Two-dimensional H in a trap and in an electric field of 150: a short moment bootstrap, with its complete proof

An electron moves in the xz plane at distance r from a nucleus of charge 1 fixed at the origin. A harmonic trap of frequency 15 is centred on the origin. An electric field of 150 is parallel to z. E is the ground-state energy. In atomic units
  H = −∇²/2 + V, with V = −1/r + 150z + 225r²/2.
A large variational calculation gives E ≈ −36.59223 (computed). The task is to bound E from both sides without a basis set, by a proof that can be checked by hand.

The configurations are |z| ≤ r. The lowest state is unique and has no nodes, so it is a function of r and z. With Δ = ∇²,
  |∇r|² = 1, |∇z|² = 1, ∇r·∇z = z/r, Δr = 1/r, Δz = 0.

Let ψ be the lowest state, ⟨X⟩ the mean of X with weight |ψ|², and g = ∇ ln ψ. For any function f, ⟨f(H − E)⟩ = 0, which after integrating by parts reads
  ⟨f|g|²/2 + f(V − E) − Δf/4⟩ = 0.
For any vector field Y, integrating by parts gives
  ⟨Y·g + div Y/2⟩ = 0,
where div(h∇v) = ∇h·∇v + hΔv. Here Y and ∇f must stay bounded near the charges, have no jumps, and grow at most like a power, so that no boundary term is left. The bootstrap keeps a few of these identities, forgets that they come from a wave function, and allows any probability distribution of the configuration and of g that satisfies them. The bound is the lowest energy of any allowed distribution. An identity that this distribution already satisfies can't improve it alone. One that it violates may not either, if other distributions tie with it. To prove a bound, add the identities with multipliers, so that f and Y become sums, and κ multiplies the virial theorem, ⟨|g|²/2 − V′/2⟩ = 0, where V′ is the derivative of V with respect to a dilation, which multiplies each term by its degree in length. Completing the square in g gives
  ⟨f(V − E) − κV′/2 − Δf/4 + div Y/2 − |Y|²/(2(f + κ))⟩ ≤ 0, provided that f ≥ 0 and f + κ ≥ 0.
So if the function in these brackets is nowhere negative with E₀ in place of E, then (E − E₀)⟨f⟩ ≥ 0, and E ≥ E₀. “Proved” means that this was verified rigorously for all configurations by Bernstein subdivision. Proved bounds are rounded outwards. Limits are for ε → 0⁺, and a vanishing probability can still add to a mean that is large there. The distributions are rounded, so they meet even the kept identities only to within about 3% of their terms.

Each round scans a list of 18 simple identities for single additions, taking each f with its matching Y. It also looks for groups, by adding all the identities up to some degree and, if they gain, dropping the least useful in turn. It sets aside additions that gain too little, are numerically doubtful, or would bring more than 6 new identities or 11 in all. Of the rest it keeps the one with the largest estimate of ln(old gap/new gap)/(n + 1), even if another has a better bound. Here n is the number of identities added, and the gap is to the computed E. Any other additions shown are picked afterwards, and only if their bounds are worse and don't nearly tie. The tests on the distributions also come afterwards, and play no part in the choice.

Start with (1) and (2):
  (1) f = 1: ⟨|g|²⟩/2 − ⟨1/r⟩ + 150⟨z⟩ + 225⟨r²⟩/2 − E = 0.
  (2) Y = ∇r: ⟨∇r·g⟩ + ⟨1/r⟩/2 = 0.
With f = 1 and Y = 2∇r, E ≥ −52.1 is proved.
The allowed distribution with the lowest energy is about this one (computed), which no wave function has:
  probability 1 at r = 0.67, z = −0.67 (along −z), with g = −2∇r
  probability 2.5ε at r = ε, z = ε (at the origin, along +z), with g = −2∇r

Round 1. Some of the candidate identities, tested on this distribution with E = −52.1:
  (3) f = r: ⟨r|g|²⟩/2 − ⟨1/r⟩/4 − 1 + 150⟨rz⟩ + 225⟨r³⟩/2 − E⟨r⟩ = 0.
    Here the left side is 1.3 − 1.0 − 1.0 − 67.3 + 33.8 + 34.9 ≈ 0.7.
  (4) Y = r∇r: ⟨r∇r·g⟩ + 1 = 0.
    Here the left side is −1.34 + 1.00 ≈ −0.34.
  (5) Y = ∇z: ⟨∇z·g⟩ = 0.
    Here the left side is 2.00.
  (6) The virial theorem, from ⟨[H, G]⟩ = 0 for the generator G of dilations: ⟨|g|²⟩/2 − ⟨1/r⟩/2 − 75⟨z⟩ − 225⟨r²⟩/2 = 0.
    Here the left side is 2.0 − 2.0 + 50.3 − 50.5 ≈ −0.2.
Adding identities to those kept so far would give (computed):
  (3) and (4): E ≥ −51.5
  (5): E ≥ −46.6
  (6): no gain (meaning under about 1% of what is left to gain)
  (4): no gain
  (4) and (5): E ≥ −40.1
Keep (4) and (5). With f = 1 and Y = (2.1 + 10.4r)∇r + 8.2∇z, E ≥ −40.3 is proved.

Round 2. Some of the candidate identities:
  (7) Y = r∇z: ⟨r∇z·g⟩ + ⟨z/r⟩/2 = 0.
Adding identities to those kept so far would give (computed):
  (7): E ≥ −38.9
  (6): no gain
  (3): no gain
Keep (7). With f = 1 and Y = (2 + 12.5r)∇r + (8.2 + 2.3r)∇z, E ≥ −39 is proved.

Round 3. Some of the candidate identities:
  (8) f = r²: ⟨r²|g|²⟩/2 − 1 − ⟨r⟩ + 150⟨r²z⟩ + 225⟨r⁴⟩/2 − E⟨r²⟩ = 0.
  (9) Y = r²∇r: ⟨r²∇r·g⟩ + 3⟨r⟩/2 = 0.
  (10) Y = z∇z: ⟨z∇z·g⟩ + 1/2 = 0.
  (11) f = z: ⟨z|g|²⟩/2 − ⟨z/r⟩ + 150⟨z²⟩ + 225⟨r²z⟩/2 − E⟨z⟩ = 0.
  (12) Y = z∇r: ⟨z∇r·g⟩ + ⟨z/r⟩ = 0.
Adding identities to those kept so far would give (computed):
  (8) and (9): E ≥ −36.95
  (10): no gain
  (11) and (12): no gain
  (6): no gain
  (12): no gain
Keep (8) and (9). Leaving one of them out would give, for example (computed):
  (8) alone: no gain
With none left out, the optimum is near f = 1 + 0.465r² and Y = (2.01 + 7.62r + 12.2r²)∇r + (7.8 + 6.18r)∇z.
The search goes on, and adds identities in one more round. A short proof is then sought for each round in turn, from the last back, and this is the latest round that gives one. The best bound proved along the way, by Bernstein subdivision, is E ≥ −36.711, with f = 1 + 8r + 0.45r², Y = (7.005 + 6.4r + 133r²)∇r + (9.87 + 87.23r)∇z and κ = 0.7.

No short proof is found for E₀ = −37, so settle for E₀ = −37.1. Try larger and larger scales for the multipliers, rounding them to whole numbers one at a time and optimizing the rest again. The shortest proof found has f = 9 + 4r² and Y = (18 + 67r + 110r²)∇r + (69 + 56r)∇z. Then
  Δf = 16
  div Y = 18/r + 134 + 56z/r + 330r
  |Y|² = (18 + 67r + 110r²)² + (69 + 56r)² + 2z(18 + 67r + 110r²)(69 + 56r)/r
  U = f(V − E₀) − Δf/4 + div Y/2 = 396.9 + 28z/r + 161r + 1350z + 1160.9r² + 600r²z + 450r⁴
No term of f is negative, so it remains to show that 2fU ≥ |Y|². Multiply by D = 5r, which is positive:
  2DU = 3969r + 280z + 1610r² + 13500rz + 11609r³ + 6000r³z + 4500r⁵
  D|Y|² = 25425r + 12420z + 50700r² + 56310rz + 57925r³ + 113420r²z + 73700r⁴ + 61600r³z + 60500r⁵
  N = D(2fU − |Y|²) = 10296r − 9900z − 36210r² + 65190rz + 62432r³ − 112300r²z − 67260r⁴ + 46400r³z + 26436r⁵ + 24000r⁵z + 18000r⁷
Put z = r − 2rv, with r ≥ 0 and 0 ≤ v ≤ 1. Then
  N = 4rN₁
  N₁ = 99 + 7245r + 4950v − 12467r² − 32595rv − 5215r³ + 56150r²v + 6609r⁴ − 23200r³v + 6000r⁵ + 4500r⁶ − 12000r⁵v
    = (1 − v)N₂ + vN₃
  N₂ = 99 + 7245r − 12467r² − 5215r³ + 6609r⁴ + 6000r⁵ + 4500r⁶
    Its terms come closest to cancelling near r = 0.67, so try simple squares, including some that are small there, and choose among them by linear programming:
    = r(2 − 3r)²(4960 + 2413r + 1120r³)/4 + 2284r(1 − 2r²)² + 99 + r + 239r⁴/4 + 224r⁵ + 1980r⁶
  N₃ = 5049 − 25350r + 43683r² − 28415r³ + 6609r⁴ − 6000r⁵ + 4500r⁶
    Its terms come closest to cancelling near r = 0.56, so try simple squares, including some that are small there, and choose among them by linear programming:
    = (310 + 153r)(4 − 11r + 7r²)² + 3(1 − 3r + 2r²)²(29 + 375r²) + 2 + 4r + 21r² + 38r³ + 8r⁴ + 3r⁵
In the final forms, every term is a product of squares and of factors that are nonnegative in the allowed ranges, so N ≥ 0 everywhere, and E ≥ −37.1.

For an upper bound, try ψ = P exp(−S), with S = αr and P a polynomial. With the parameters optimized (computed), a constant polynomial gives 9.233. Add up to three more terms, one at a time, for as long as each closes at least 5% of the gap to the computed E and leaves the working short.
For the first of them, eight candidates are tried. The best, and a few of those that do clearly worse, would give:
  r: 7.628
  rz: −1.367
  z: −10.342
  z²: 8.856
  r³: 8.621
Keep z.
The other seven are tried for the next term, and are listed in the same way:
  r³: −12.032
  z²: −22.213
  r: −16.369
Keep z².
The other six are tried for the next term, and are listed in the same way:
  rz: −27.809
  r²: −22.417
  r³: −23.401
Keep rz.

Take S = 5r and P = 1 − z + 46z² − 40rz. By the variational principle E ≤ ⟨WP² + |∇P|²/2⟩/⟨P²⟩, where ⟨X⟩ is now the mean of X with weight exp(−2S). Here
  W = V + ΔS/2 − |∇S|²/2 = 3/(2r) − 25/2 + 150z + 225r²/2
  P² = 1 − 2z − 80rz + 93z² + 80rz² − 92z³ + 1600r²z² − 3680rz³ + 2116z⁴
  |∇P|²/2 = 1/2 + 40r + 40z²/r − 92z + 800r² − 3680rz − 3680z³/r + 6632z²
Averaged over directions, z → 0, z² → r²/2, z³ → 0, z⁴ → 3r⁴/8 and z⁵ → 0. The radial integral has the weight r, with r from 0 to ∞. Every integrand is then a polynomial times an exponential, and ∫rⁿ exp(−kr) = n!/kⁿ⁺¹.
With the exact means, ⟨P²⟩ = 2984/125 and ⟨WP² + |∇P|²/2⟩ ≈ −649.085, which proves E ≤ −27.190.

Together, −37.1 ≤ E ≤ −27.190, a window of 9.91.